Replacing the long-range repulsion in maleic anhydride by a short-range lower bound

The molecule is C₄H₂O₃, with the SMILES O=C1C=CC(=O)O1. Its seven heavy atoms, numbered in that order, have one π orbital each, and the seven bonds are 1–2–3–4–5–6, 2–7 and 5–7. The Hamiltonian is H = −t Σ hᵢⱼ + Σ εᵢnᵢ + U Σ nᵢ↑nᵢ↓ + Σ Vᵢⱼ(nᵢ − zᵢ)(nⱼ − zⱼ), where hᵢⱼ = Σσ (c†ᵢσ cⱼσ + h.c.) hops along a bond. Here t = 2.4 eV and U = 11.13 eV. The site energy εᵢ is −4 eV on oxygens 1 and 6, −12 eV on oxygen 7, and 0 elsewhere. The core charge zᵢ is 2 on atom 7, and 1 elsewhere. The geometry is idealized as flat, with bonds of 1.4 Å, regular rings and radial bonds from the rings. The last sum has each pair of atoms once. At r Å apart, Vᵢⱼ is the Mataga–Nishimoto form U/(1 + Ur/14.4) rounded to 0.01 eV, which at the shortest distances gives 5.35 eV at 1.40 Å, 4.05 eV at 2.265 Å and 3.80 eV at 2.495 Å.

E₀ is the lowest energy of this finite Pariser–Parr–Pople model with eight π electrons. How much of the repulsion can a short-range model keep, while staying below it as an operator?

Bounds are rounded outwards (lower ones down, upper ones up), and the uniform repulsion W is rounded down. Errors come from the printed numbers.

Up to one-body terms the repulsion is ½Σᵢⱼ Vᵢⱼnᵢnⱼ, with Vᵢᵢ = U. Its rows for inequivalent atoms are:
atom 1: 11.13, 5.35, 3.80, 2.93, 2.93, 2.31, 3.80
atom 2: 5.35, 11.13, 5.35, 4.05, 4.05, 2.93, 5.35
atom 3: 3.80, 5.35, 11.13, 5.35, 4.05, 2.93, 4.05
atom 7: 3.80, 5.35, 4.05, 4.05, 5.35, 3.80, 11.13

Put xᵢ = nᵢ − ρᵢ, with ρ = (1.33, 0.81, 0.97, 0.97, 0.81, 1.33, 1.78) rounded from the symmetry-averaged density of H's numerical ground state, so that Σxᵢ = 0; all eigenvalues below are on such neutral vectors. If V − W is positive semidefinite on them, dropping ½x·(V − W)x can only lower the energy. This is Onsager's argument, and it leaves the repulsion W and a one-body potential. The simpler model's ground state, tried in the full H, also gives an upper bound. A uniform on-site W can be as large as V's least eigenvalue, 4.819 eV, whose charge pattern is (0.15, −0.56, 0.16, 0.16, −0.56, 0.15, 0.52). With W = 4.81 eV, the dropped term's mean in H's numerical ground state is spread over V's eigenvectors as follows.

eigenvalue v | ⟨x²⟩ along it | ½(v − 4.81)⟨x²⟩
4.819 | 0.4635 | 0.002
4.829 | 0.5604 | 0.005
5.912 | 0.4821 | 0.266
7.030 | 0.2919 | 0.324
8.414 | 0.1546 | 0.279
10.939 | 0.1268 | 0.389

A small semidefinite program then chooses, for each of two ranges, a W that is positive semidefinite on neutral vectors and makes that mean nearly least, and V − W ⪰ 0 is checked exactly after rounding. The table has one entry of each symmetry class where some W isn't 0.

atom or pair | V | W on-site | W up to one bond
1 | 11.13 | 7.11 | 7.01
2 | 11.13 | 3.57 | 5.80
3 | 11.13 | 5.26 | 6.76
7 | 11.13 | 6.17 | 6.72
1–2 | 5.35 | 0 | 0.90
2–3 | 5.35 | 0 | 0.57
2–7 | 5.35 | 0 | 0.99
3–4 | 5.35 | 0 | 1.41

Each interacting model's energy is certified by Cholesky factorization in every spin sector, in about 0.09 s. The best determinant found, which breaks spin symmetry with |n↑ − n↓| up to 0.51, gives −32.306 eV, which is 1.317 eV above the last row's upper bound. Errors are measured from that bound, as shares of this correlation energy.

W | largest eigenvalue of V − W | dropped term's mean in H's state | Σ⟨nᵢ↑nᵢ↓⟩ in the simpler model | E₀ ≥ | E₀ ≤ | lower bound's error
none (Hartree) | 10.94 | 6.265 | 2.38 | −41.566 | −31.324 | 603%
uniform on-site | 6.13 | 1.265 | 2.06 | −35.010 | −33.475 | 105%
on-site | 5.67 | 0.796 | 2.03 | −34.505 | −33.519 | 67%
up to one bond | 3.51 | 0.403 | 2.02 | −34.049 | −33.597 | 32%
all of V | 0.00 | 0.000 | 1.99 | −33.624 | −33.623 | –

Cutting V off in the fluctuations x, while keeping the one-body potential, isn't safe. Taking U alone or U and the bonds' Vᵢⱼ as W leaves least eigenvalues of −6.31 and −7.45 eV in V − W, and gives energies of about −29.173 and −33.601 eV, both above E₀.